Consistent marginals for the spin-3/2 Heisenberg bond-alternating chain with single-ion anisotropy and a field along z

Each cell n ∈ ℤ has spins aₙ and bₙ of length 3/2 (ħ = 1), and

H = Σₙ [aₙ·bₙ − 1.5 (bₙ·aₙ₊₁ + aᶻₙ + bᶻₙ) + 0.5 [(aᶻₙ)² + (bᶻₙ)²]].

Bound the ground-state energy per cell, e, by requiring a cluster's density matrix to look translation invariant.

Gaps and percentages come from the printed, rounded numbers, unless stated otherwise.

On the consecutive sites a₁, b₁, a₂, b₂ (written a₁…b₂), sharing each term equally among its copies gives

K = (1/2) (a₁·b₁ + a₂·b₂) − (3/2) b₁·a₂ + (1/4) [(aᶻ₁)² + (aᶻ₂)² + (bᶻ₁)² + (bᶻ₂)²] − (3/4) (aᶻ₁ + aᶻ₂ + bᶻ₁ + bᶻ₂),

whose translates add up to H. The lowest sectors of K begin at −6.185 for total Sᶻ = 1 (40 states), −6.3558 for 2 (31) and −6.146 for 3 (20). So e ≥ −6.3558 (bounds are verified and rounded outwards). Averaged over translations, the true state has the same reduced density matrix (marginal) on a₁b₁ and a₂b₂, and minimizing ⟨K⟩ under that condition raises the bound to −6.3380. To see what matters, each row below requires one more operator to have the same mean on all its copies in the cluster. Each was picked for its gain and simplicity, from up to 13 tried at that step.

operator | copies' means in the previous optimal density matrix | e ≥ | part of the full gain so far | lost if only this row is dropped (from unrounded values)
(aᶻₙ)² | 0.75, 0.86 | −6.3530 | 16% | 34%
aᶻₙ(bᶻₙ)² | 0.17, 0.06 | −6.3467 | 51% | under 0.1%
aᶻₙ(bᶻₙ)³ | −0.25, −0.14 | −6.3440 | 66% | 0.9%
(bᶻₙ)² | 0.85, 0.75 | −6.3412 | 82% | 31%
aᶻₙ | 0.504, 0.491 | −6.3394 | 92% | 15%
aₙ·bₙ | −2.383, −2.349 | −6.3382 | 99% | 7%

The multipliers of these conditions add terms that cancel between translates. Rounded, they give the certificate

K′ = 0.4 a₁·b₁ + 0.6 a₂·b₂ − 1.5 b₁·a₂ + 0.5 (aᶻ₂)² + 0.4 (bᶻ₁)² + 0.1 (bᶻ₂)² − 0.4 aᶻ₁ − 1.1 aᶻ₂ − 0.75 bᶻ₁ − 0.75 bᶻ₂.

The multiplier of aᶻₙ(bᶻₙ)² rounds to zero. The multiplier of aᶻₙ(bᶻₙ)³ rounds to zero. The lowest sectors of K′ begin at −6.237 for total Sᶻ = 1, −6.33924 for 2 and −6.151 for 3. So e ≥ −6.3393. The last row's −6.3382 uses the multipliers before rounding, and the full −6.3380 uses all the conditions, in separate certificates.

Matrix-product states of bond dimension χ give e ≤ −6.063 (χ = 2), −6.118 (χ = 4), −6.127 (χ = 8) and −6.128 (χ = 16 to 32). The best product state found has −5.753, so the correlation energy is about 0.375. The table's three lower bounds impose no condition, equal means for the terms of H, and equal marginals. The gap from the third to −6.128 is given relative to the correlation energy.

best cluster tried of each length | states | no condition | terms of H | marginals | gap | time
a₁b₁a₂ | 64 | −6.940 | −6.409 | −6.406 | 74% | 0.1 s
a₁…b₂ | 256 | −6.3558 | −6.339 | −6.3380 | 56% | 0.3 s
a₁…a₃ | 1024 | −6.466 | −6.244 | −6.233 | 28% | 3 s

Hence −6.233 ≤ e ≤ −6.128. The lower bound comes from the marginals on a₁…a₃, by a separate certificate that is not printed. On a₁…a₃, operators outside H close 9% of the gap left at −6.244.

uncertified mean | optimum on 4 spins | on 5 | trial state
aₙ·bₙ | −2.368 | −2.292 | −2.227
bₙ·aₙ₊₁ | 2.198 | 2.181 | 2.157
(aᶻₙ)² | 0.826 | 0.819 | 0.839
(bᶻₙ)² | 0.826 | 0.825 | 0.839
aᶻₙ | 0.500 | 0.500 | 0.502
bᶻₙ | 0.500 | 0.494 | 0.502
aᶻₙ(bᶻₙ)² | 0.122 | 0.172 | 0.196
aᶻₙ(bᶻₙ)³ | −0.194 | −0.114 | −0.068

The optimum has entropy under 0.01 bits on a₁…b₂ but 1.58 on a₁b₁, a drop that no translation-invariant state can have. On a₁…a₃ the drop is 0.84 bits.

With coefficient g on O = aᶻₙ + bᶻₙ, equal marginals within a₁…a₃ and freshly optimized trial states with χ ≤ 16 give:

g | e ≥ | e ≤ | product state | gap | ⟨O⟩ at the optimum | in the trial state
−0.375 | −5.540 | −5.426 | −4.974 | 25% | 0.246 | 0.248
−0.75 | −5.678 | −5.566 | −5.130 | 26% | 0.491 | 0.498
−1.5 | −6.233 | −6.128 | −5.753 | 28% | 0.995 | 1.004
−2.25 | −7.168 | −7.074 | −6.795 | 34% | 1.511 | 1.521
−3 | −8.485 | −8.415 | −8.259 | 45% | 1.975 | 2.056